Lower bounds from smaller clusters, for a biexciton with hole masses 3 and 1.5 and electron masses 3 and 1 in a plane

Four point charges move in a continuous plane, with H = Σ pᵢ²/2mᵢ + Σᵢ<ⱼ qᵢqⱼ/rᵢⱼ and ħ = 1. Particles 1 to 4 have charges +1, −1, +1, −1 and masses 3, 3, 1.5, 1. E is the bottom of the spectrum, at zero total momentum. Labels such as 12 name groups of particles. Bound E by splitting H.

Bounds are rounded outwards (lower ones down, upper ones up), with each ν in the sums over pairs rounded down. Gaps, and percentages of them, come from the printed numbers.

If H is split into pieces, E is at least the sum of their ground energies. An attraction −g/r with kinetic energy νk²/2, where the momentum k is conjugate to the separation, has the ground energy −2g²/ν. An isolated pair has ν = 1/mᵢ + 1/mⱼ:
attracting pairs | g | ν | energy alone
12 | 1 | 2/3 | −3
14 | 1 | 4/3 | −1.5
23 | 1 | 1 | −2
34 | 1 | 5/3 | −1.2

Drop the repulsions (13, 24) and divide each particle's kinetic energy equally among its attractions. Rounded down, the pairs get ν₁₂ = 1/3; ν₁₄ = 2/3; ν₂₃ = 0.5; ν₃₄ = 5/6, so E ≥ −2[1/(1/3) + 1/(2/3) + 1/0.5 + 1/(5/6)] = −15.400. Better, particle 1 gives 0.93 to 12 and 0.07 to 14; 2 gives 0.81 to 12 and 0.19 to 23; 3 gives 0.78 to 23 and 0.22 to 34; 4 gives 0.56 to 14 and 0.44 to 34. Then ν₁₂ = 0.58; ν₁₄ = ν₂₃ = 7/12; ν₃₄ = 0.5866, and E ≥ −2[1/0.58 + 2 × 1/(7/12) + 1/0.5866] ≥ −13.715.

At zero total momentum p₁ can be eliminated, and any combination Σcₙpₙ with cⱼ − cᵢ = 1 (and c₁ = 0) is conjugate to the separation of i and j. A semidefinite program picks
k₁₂ = p₂ + 0.63p₃ + 0.42p₄, ν₁₂ = 0.591
k₁₄ = 0.18p₂ + 0.33p₃ + p₄, ν₁₄ = 0.891
k₂₃ = −0.22p₂ + 0.78p₃ + 0.2p₄, ν₂₃ = 0.768
k₃₄ = −0.08p₂ − 0.44p₃ + 0.56p₄, ν₃₄ = 0.974
To three decimals, Σνk² is 0.663p₂² + 0.987p₃² + 1.331p₄² + 0.656p₂·p₃ + 0.662p₂·p₄ + 0.66p₃·p₄, and twice the kinetic energy is 0.667p₂² + p₃² + 1.333p₄² + 0.667p₂·p₃ + 0.667p₂·p₄ + 0.667p₃·p₄. Unrounded, the latter minus the former is positive semidefinite. So E ≥ −2[1/0.591 + 1/0.891 + 1/0.768 + 1/0.974] ≥ −10.287.

A triple can also keep part of a repulsion. Each takes a positive part of the kinetic form, which fixes its three ν (rounded here, with their shares of the isolated values; the rest of each is spent in triples that lack that pair). Its energy is at least inf (hφ)/φ for its Hamiltonian h and any φ > 0 (Barta). Here log φ is a polynomial of 255 terms in compactified distances, and Bernstein expansions verify the infimum. With optimized shares:
124: potential −0.44/r₁₂ − 0.75/r₁₄ + 0.68/r₂₄, with ν₁₂ = 0.2930 (44%), ν₁₄ = 0.7462 (56%), ν₂₄ = 0.2884 (22%). Its pair 14 alone would have −1.508, and the triple is above −1.5377.
123: potential −0.56/r₁₂ − 0.76/r₂₃ + 0.78/r₁₃, with ν₁₂ = 0.3658 (55%), ν₂₃ = 0.6433 (64%), ν₁₃ = 0.2453 (25%). Its pair 23 alone would have −1.796, and the triple is above −1.8768.
234: potential −0.24/r₂₃ − 0.59/r₃₄ + 0.32/r₂₄, with ν₂₃ = 0.2927 (29%), ν₃₄ = 0.8229 (49%), ν₂₄ = 0.1837 (14%). Its pair 34 alone would have −0.8460, and the triple is above −0.8640.
134: potential −0.25/r₁₄ − 0.41/r₃₄ + 0.22/r₁₃, with ν₁₄ = 0.4093 (31%), ν₃₄ = 0.6290 (38%), ν₁₃ = 0.0602 (6.0%). Its pair 34 alone would have −0.5345, and the triple is above −0.7088, by a smaller φ of 71 terms.
So E ≥ −1.5377 − 1.8768 − 0.8640 − 0.7088 ≥ −4.988.

From above, 200 correlated Gaussians give E ≤ −4.326, in ball arithmetic. Relative to that energy:
pieces | E ≥ | gap | seconds
pairs, equal shares | −15.400 | 256% | –
pairs, tuned shares | −13.715 | 217% | –
pairs, mixed momenta | −10.287 | 138% | 0.03
triples | −4.988 | 15% | 370
Thus −4.988 ≤ E ≤ −4.326, from the row for triples. Triples close 89% of the gap that pairs leave.

The rest is uncertified. The triples' own trial energies add up to −4.854, so up to about 20% of their gap comes from bounding them, and the rest from the splitting. With the repulsions dropped, the best triples would give about −9.88. In the Gaussian state the repulsion is 1.44 (13) and 1.36 (24), or 47% of the pairs' gap of 5.961. Each triple's mean in that state exceeds its bound. The last column is the loss, relative to |E|, of the best splitting without that triple and its copies.
triple | mean | excess, over all copies | loss without it
124 | −1.3408 | 0.1969 | 16%
123 | −1.7170 | 0.1598 | 23%
234 | −0.7263 | 0.1377 | 6.2%
134 | −0.5427 | 0.1661 | 4.2%

The relaxations' optimal ⟨1/r⟩, beside the Gaussian state's:
pairs | coupling | pairs' optimum | triples' optimum | Gaussians
12 | −1 | 6.77 | 4.7 | 5.36
13 | +1 | dropped | 1.4 | 1.44
14 | −1 | 4.49 | 2.4 | 1.74
23 | −1 | 5.21 | 2.8 | 2.06
24 | +1 | dropped | 1.3 | 1.36
34 | −1 | 4.11 | 2.5 | 2.29